# Completing a square for each off-diagonal term: 4 electrons in 4 orbitals of the molecule CC1=NB1

The molecule C₂H₄BN (SMILES CC1=NB1, with its heavy atoms numbered from the left). Bond lengths in Å: N–B 1.44; B–H8 1.15. We keep 4 electrons in 4 localized RHF/6-31G orbitals, and freeze the other 24. Filled in the mean field: 1 = σ(B–H8), 2 = sp(N). Empty: 3 = π*(N–B), 4 = σ*(B–H8). Only the repulsion integrals that round to at least 20 millihartree in size are kept, and the mean field of the others is included in h.

H = Σ h_pq E_pq + ½ Σ (pq|rs) (E_pq E_rs − δ_qr E_ps), where E_pq = a†_p↑ a_q↑ + a†_p↓ a_q↓. It is defined by these rounded integrals, in units of 10 millihartree, with h_pq = h_qp and (pq|rs) = (qp|rs) = (rs|pq). Any others are zero.
h11 = −167, h22 = −176, h33 = −119, h44 = −78, h14 = −2
(11|11) = 63, (11|22) = 21, (11|33) = 40, (11|44) = 62, (22|22) = 76, (22|33) = 32, (22|44) = 22, (33|33) = 45, (33|44) = 41, (44|44) = 65
(13|13) = 4, (14|14) = 15, (34|34) = 3
(11|14) = −4, (22|14) = 3, (33|14) = 7, (44|14) = −6
(13|34) = 3

Proved bounds are rounded outwards, the gaps between them come from the printed numbers, and a number after “at most” is rounded up. Means, estimates and other approximate numbers below are rounded one at a time, so a list of them can miss its exact total in the last digit, and one that shows as zero may just be small. The bounds and gains that are used to compare choices come from unrounded coefficients, so a proof with rounded ones can differ from them. Choices that are combined are tuned again together, so their gains do not simply add.

The aim is to bound the lowest energy E with two up and two down electrons from below, by using the Cauchy–Schwarz inequality to trade every term that moves electrons for terms that only count them.

## A trial state

H is small enough to diagonalize numerically, so we use the ground state and its energy to choose a short trial state, allowing up to nine configurations and 30 determinants in all. For an upper bound, mix these configurations, where |2200⟩ means a†_1↑ a†_1↓ a†_2↑ a†_2↓ acting on the vacuum, and so on:
φ1 = |2200⟩
φ2 = |0202⟩
φ3 = |0220⟩
The determinant |2200⟩ has the energy −2·167 − 2·176 + 63 + 76 + 4·21 = −463. By the Slater–Condon rules, the lower triangle of ⟨φi|H + 463|φj⟩ is
φ1: 0
φ2: 15, 184
φ3: 4, 3, 122
Take ψ = 100 φ1 − 8 φ2 − 3 φ3. Then ⟨ψ|H + 463|ψ⟩ = −13382 and ⟨ψ|ψ⟩ = 10073, so E ≤ −463 − 13382/10073 ≤ −464.32.

## The terms to pay for

Write a1 = a_1↑ and b1 = a_1↓, x1 = a1†a1 and y1 = b1†b1 for their occupations, x1′ = 1 − x1, and so on. Let D be the part of H that is diagonal in these occupations. The ground state can be taken even or odd under reversing all spins. Then a term and its mirror image have the same mean, so we add their coefficients, and we average over each determinant and its mirror image. Measured from −463, D has the values
|2200⟩ 0, |2↑↓0⟩ 47, |↑2↓0⟩ 47, |↑↓20⟩ 88, |↑20↓⟩ 90, |2↑0↓⟩ 111, |0220⟩ 122, |↑↓↓↑⟩ 126, |↑↓↑↓⟩ 137, |↑↑↓↓⟩ 138, |02↑↓⟩ 139, |2020⟩ 151, |0↑2↓⟩ 181, |0202⟩ 184, |↑↓02⟩ 203, |20↑↓⟩ 221, |0↑↓2⟩ 232, |↑02↓⟩ 242, |↑0↓2⟩ 314, |2002⟩ 319, |0022⟩ 337

The amplitude of a single hop can depend on the other occupations. Wherever the hop can act, we can rewrite it by using x + x′ = 1 and the fixed numbers of electrons: the x add up to 2 and the y add up to 2. We choose the form whose pieces will be cheapest, which usually means factors that are rarely 1 in ψ:
a4†a1: −4 − 8 y1 + 6 x2 + 6 y2 + 8 x3 + 14 y3 − 12 y4 becomes 2 x2′ − 14 y2′ + 22 y3 − 4 y4

The rest of H is then Σ t (X + X†), with these terms.

| term | X | t | 2t ⟨X⟩ in ψ |
| --- | --- | --- | --- |
| 1 | a1†b3†b1a3 | 4 | 0.00 |
| 2 | a1†b4†b3a3 | 6 | 0.00 |
| 3 | a1†b4†b1a4 | 15 | 0.00 |
| 4 | a3†b3†b1a1 | 4 | −0.24 |
| 5 | a3†b4†b3a1 | 6 | 0.00 |
| 6 | a3†b4†b3a4 | 3 | 0.00 |
| 7 | a4†b4†b1a1 | 15 | −2.38 |
| 8 | a4†b4†b3a3 | 3 | 0.01 |
| 9 | x2′a4†a1 | 2 | 0.00 |
| 10 | y2′a4†a1 | −14 | 0.00 |
| 11 | y3a4†a1 | 22 | 0.00 |
| 12 | y4a4†a1 | −4 | 0.00 |

## Choosing how to factor each term

If X = ±A†B, and α and β are positive with αβ ≥ t², then
α A†A + β B†B + t (X + X†) = (αA ± tB)†(αA ± tB)/α + (β − t²/α) B†B ≥ 0.
So the term can be traded for −α A†A − β B†B, which is diagonal. In a state where these two have the means p and q, the best ratio is α/β = q/p, and the trade costs 2|t| √(pq). We want the factoring with the smallest pq, among those with at most two fermion operators in each factor. To estimate p and q, use ψ, adding 0.001 to the probability of every determinant, without normalizing again, so that none is free.

Term 2, a1†b4†b3a3:
(b4a1)†(b3a3): ⟨x1y4⟩ ≈ 0.009 and ⟨x3y3⟩ ≈ 0.010, which costs about 0.11
−(b3†a1)†(b4†a3): ⟨x1y3′⟩ ≈ 1.00175 and ⟨x3y4′⟩ ≈ 0.00989, which costs about 1.19
(a3†a1)†(b4†b3): ⟨x1x3′⟩ ≈ 1.005 and ⟨y3y4′⟩ ≈ 0.013, which costs about 1.37
(b3†b4)†(a1†a3): ⟨y3′y4⟩ ≈ 0.018 and ⟨x1′x3⟩ ≈ 0.013, which costs about 0.18
−(a3†b4)†(a1†b3): ⟨x3′y4⟩ ≈ 0.015 and ⟨x1′y3⟩ ≈ 0.010, which costs about 0.15
(a3†b3†)†(a1†b4†): ⟨x3′y3′⟩ ≈ 1.008 and ⟨x1′y4′⟩ ≈ 0.010, which costs about 1.20
Take (b4a1)†(b3a3).

Term 7, a4†b4†b1a1:
(b4a4)†(b1a1): ⟨x4y4⟩ ≈ 0.01535 and ⟨x1y1⟩ ≈ 1.00175, which costs about 3.72
−(b1†a4)†(b4†a1): ⟨x4y1′⟩ ≈ 0.01535 and ⟨x1y4′⟩ ≈ 1.00175, which costs about 3.72
(a1†a4)†(b4†b1): ⟨x1′x4⟩ ≈ 0.01835 and ⟨y1y4′⟩ ≈ 1.00475, which costs about 4.07
(b1†b4)†(a4†a1): ⟨y1′y4⟩ ≈ 0.01835 and ⟨x1x4′⟩ ≈ 1.00475, which costs about 4.07
−(a1†b4)†(a4†b1): ⟨x1′y4⟩ ≈ 0.01535 and ⟨x4′y1⟩ ≈ 1.00175, which costs about 3.72
(a1†b1†)†(a4†b4†): ⟨x1′y1′⟩ ≈ 0.01625 and ⟨x4′y4′⟩ ≈ 1.00265, which costs about 3.83
Take (b4a4)†(b1a1).

Term 11, y3a4†a1:
(b3a4)†(b3a1): ⟨x4y3⟩ ≈ 0.009 and ⟨x1y3⟩ ≈ 0.009, which costs about 0.40
−(a1†b3)†(a4†b3): ⟨x1′y3⟩ ≈ 0.010 and ⟨x4′y3⟩ ≈ 0.010, which costs about 0.44
(y3)†(a4†a1): ⟨y3⟩ ≈ 0.0189 and ⟨x1x4′⟩ ≈ 1.0048, which costs about 6.06
(a1†a4)†(y3): ⟨x1′x4⟩ ≈ 0.0184 and ⟨y3⟩ ≈ 0.0189, which costs about 0.82
Take (b3a4)†(b3a1).

Term 12, y4a4†a1:
(b4a4)†(b4a1): ⟨x4y4⟩ ≈ 0.015 and ⟨x1y4⟩ ≈ 0.009, which costs about 0.09
−(a1†b4)†(a4†b4): ⟨x1′y4⟩ ≈ 0.015 and ⟨x4′y4⟩ ≈ 0.009, which costs about 0.09
(y4)†(a4†a1): ⟨y4⟩ ≈ 0.0244 and ⟨x1x4′⟩ ≈ 1.0048, which costs about 1.25
(a1†a4)†(y4): ⟨x1′x4⟩ ≈ 0.018 and ⟨y4⟩ ≈ 0.024, which costs about 0.17
Take (b4a4)†(b4a1).

## Balancing the squares

Factor the other terms by the same rule. The bound will be the lowest value of what is left of D, so no determinant may be lowered too far. Each proof is tuned with a small margin for rounding and a slight preference for small α and β, which can lower its bound a little. With the ratios that suit ψ, |2200⟩ would be left at about −2.3. Shifting the ratios numerically, to make the lowest value as high as possible, gives these.

| term | t | X | α A†A | β B†B | slack in ψ |
| --- | --- | --- | --- | --- | --- |
| 1 | 4 | (b3a1)†(b1a3) | 4 x1y3 | 4 x3y1 | 0.00 |
| 2 | 6 | (b4a1)†(b3a3) | 5.92 x1y4 | 6.09 x3y3 | 0.01 |
| 3 | 15 | (b4a1)†(b1a4) | 15 x1y4 | 15 x4y1 | 0.00 |
| 4 | 4 | (b3a3)†(b1a1) | 68 x3y3 | 0.24 x1y1 | 0.06 |
| 5 | 6 | (b4a3)†(b3a1) | 13.5 x3y4 | 2.67 x1y3 | 0.00 |
| 6 | 3 | (b4a3)†(b3a4) | 3 x3y4 | 3 x4y3 | 0.00 |
| 7 | 15 | (b4a4)†(b1a1) | 176 x4y4 | 1.28 x1y1 | 0.01 |
| 8 | 3 | (b4a4)†(b3a3) | 2.07 x4y4 | 4.35 x3y3 | 0.03 |
| 9 | 2 | (a1†a2†)†(a2†a4†) | 4.52 x1′x2′ | 0.89 x2′x4′ | 0.00 |
| 10 | −14 | (b2†a4)†(b2†a1) | 3.88 x4y2′ | 50.6 x1y2′ | 0.00 |
| 11 | 22 | (b3a4)†(b3a1) | 49.7 x4y3 | 9.74 x1y3 | 0.00 |
| 12 | −4 | (b4a4)†(b4a1) | 2.81 x4y4 | 5.71 x1y4 | 0.02 |

What is left of D is
|2200⟩ −1.52, |2↑↓0⟩ 9.53, |↑2↓0⟩ 36.795, |↑↓20⟩ −1.09, |↑20↓⟩ 69.185, |2↑0↓⟩ 63.365, |0220⟩ 43.56, |↑↓↓↑⟩ 81.195, |↑↓↑↓⟩ 79.2, |↑↑↓↓⟩ 79.42, |02↑↓⟩ 104.4, |2020⟩ −0.86, |0↑2↓⟩ 65.7, |0202⟩ 3.12, |↑↓02⟩ −0.635, |20↑↓⟩ 100.875, |0↑↓2⟩ 12.32, |↑02↓⟩ 67.995, |↑0↓2⟩ 36.06, |2002⟩ 40.49, |0022⟩ 0.08
Its lowest value gives E ≥ −463 − 1.52 = −464.52. That is at most 0.20 below the upper bound. The slacks in the table account for 0.13, and determinants that are left above the lowest for 0.07.

## Looking for better squares

No ratios can do much better with these squares, because they can't rule out a mixture of determinants with about these probabilities, each including its mirror image, in which the terms lower the energy by as much as the squares allow:
|2200⟩ 0.990, |↑↓20⟩ 0.0028, |2020⟩ 0.00028, |↑↓02⟩ 0.0068, |0022⟩ 0.00032
These are rounded, and any under 0.000001 are left out, so they may not add up to exactly 1.

A new square can help only if it rules that mixture out.
- Another factoring can help only if its pq is smaller for the mixture.
- Putting 1 = a†a + aa† between A† and B, for any spin orbital, gives factors with one more fermion operator, which lower fewer determinants.
- A square of two products lets its term lower the energy, whatever its sign in ψ. If the term doesn't really lower the energy, add a third product that cancels the other two on ψ. Its cross terms change other terms' coefficients.

For each term, we scan all the other factorings, and all the ways to insert 1 just once in its present factoring, to find which cost least for the mixture. We also scan the terms' factors for a third product that cancels well. The candidates are the most promising few of each kind, judged by their costs and by the terms' signs in ψ.

With the best unrounded ratios, the squares so far give about −464.51. Here are the candidates that the scan picks, with costs from the unrounded probabilities, and each with the rise from that when all the ratios are balanced again (computed, not proved).
1. Square b4a1 + b3a3 − 0.38 b4a4 for term 2. That term's full cost for the mixture is 0.04, and it contributes 0.00 in ψ. Rise: 0.00.
2. Insert x2 + x2′ in term 3, for −(b4a2a1)†(b1a4a2) + (a2†b4a1)†(a2†b1a4). Its cost for the mixture goes from 0.10 to 0.00. Rise: 0.05.
3. Factor some of term 4 as (a1†b1†)†(a3†b3†). Its cost for the mixture goes from 0.46 to 0.14. Rise: 0.02.
4. Insert x2 + x2′ in term 4, for −(b3a3a2)†(b1a2a1) + (a2†b3a3)†(a2†b1a1). Its cost for the mixture goes from 0.46 to 0.30. Rise: 0.11.
5. Factor some of term 7 as (a1†b1†)†(a4†b4†). Its cost for the mixture goes from 2.52 to 0.54. Rise: 0.06.
6. Insert x2 + x2′ in term 7, for −(b4a4a2)†(b1a2a1) + (a2†b4a4)†(a2†b1a1). Its cost for the mixture goes from 2.52 to 1.77. Rise: 0.07.
7. Square b4a4 + b3a3 + 0.11 b1a1 for term 8. That term's full cost for the mixture is 0.03, and it contributes 0.01 in ψ. Rise: 0.06.
8. Square b4a4 − b4a1 − 2.7 b3a3 for term 12. That term's full cost for the mixture is 0.04, and it contributes 0.00 in ψ. Rise: 0.00.
We add them in turn, largest rise first, and keep up to four that each gain more than 0.03 plus 6% of the gap to the upper bound, both alone and on top of those already kept. If together they close less than 15% of that gap, we keep none.
Take candidates 4 and 6, for a bound of about −464.36.

We scan again, and try eight candidates, but none adds enough to keep. The best would raise the bound by about 0.03 (computed, not proved).

## The improved proof

| term | t | X | α A†A | β B†B | slack in ψ |
| --- | --- | --- | --- | --- | --- |
| 1 | 4 | (b3a1)†(b1a3) | 4 x1y3 | 4 x3y1 | 0.00 |
| 2 | 6 | (b4a1)†(b3a3) | 20.9 x1y4 | 1.73 x3y3 | 0.00 |
| 3 | 15 | (b4a1)†(b1a4) | 15 x1y4 | 15 x4y1 | 0.00 |
| 4 | 4 | −(b3a3a2)†(b1a2a1) | 114 x2x3y3 | 0.15 x1x2y1 | 0.01 |
| 4 | 4 | (a2†b3a3)†(a2†b1a1) | 4 x2′x3y3 | 4 x1x2′y1 | 0.00 |
| 5 | 6 | (b4a3)†(b3a1) | 6 x3y4 | 6 x1y3 | 0.00 |
| 6 | 3 | (b4a3)†(b3a4) | 3 x3y4 | 3 x4y3 | 0.00 |
| 7 | 15 | −(b4a4a2)†(b1a2a1) | 183 x2x4y4 | 1.23 x1x2y1 | 0.00 |
| 7 | 15 | (a2†b4a4)†(a2†b1a1) | 15 x2′x4y4 | 15 x1x2′y1 | 0.00 |
| 8 | 3 | (b4a4)†(b3a3) | 1.29 x4y4 | 7.02 x3y3 | 0.03 |
| 9 | 2 | (a1†a2†)†(a2†a4†) | 2 x1′x2′ | 2 x2′x4′ | 0.00 |
| 10 | −14 | (b2†a4)†(b2†a1) | 14 x4y2′ | 14 x1y2′ | 0.00 |
| 11 | 22 | (b3a4)†(b3a1) | 22 x4y3 | 22 x1y3 | 0.00 |
| 12 | −4 | (b4a4)†(b4a1) | 0.5 x4y4 | 32 x1y4 | 0.00 |

What is left of D is
|2200⟩ −1.38, |2↑↓0⟩ 10.81, |↑2↓0⟩ 29, |↑↓20⟩ 1.25, |↑20↓⟩ 48.55, |2↑0↓⟩ 52.36, |0220⟩ −0.75, |↑↓↓↑⟩ 91, |↑↓↑↓⟩ 70.55, |↑↑↓↓⟩ 70.55, |02↑↓⟩ 122, |2020⟩ 67.25, |0↑2↓⟩ 95.25, |0202⟩ −0.79, |↑↓02⟩ 53.76, |20↑↓⟩ 103.55, |0↑↓2⟩ 106.21, |↑02↓⟩ 136.8, |↑0↓2⟩ 198.76, |2002⟩ 172.31, |0022⟩ 257.46
Its lowest value gives E ≥ −463 − 1.38 = −464.38. That is at most 0.06 below the upper bound. The slacks in the table account for 0.04, and determinants that are left above the lowest for 0.00. Rounding accounts for the remaining 0.02.

## Result

So −464.38 ≤ E ≤ −464.32 is proved for this Hamiltonian. The window is 0.06 wide (about 0.60 millihartree), against the 1.32 by which the upper bound lies below the lowest determinant. Diagonalizing in floating point gives E ≈ −464.33, which isn't part of the proof.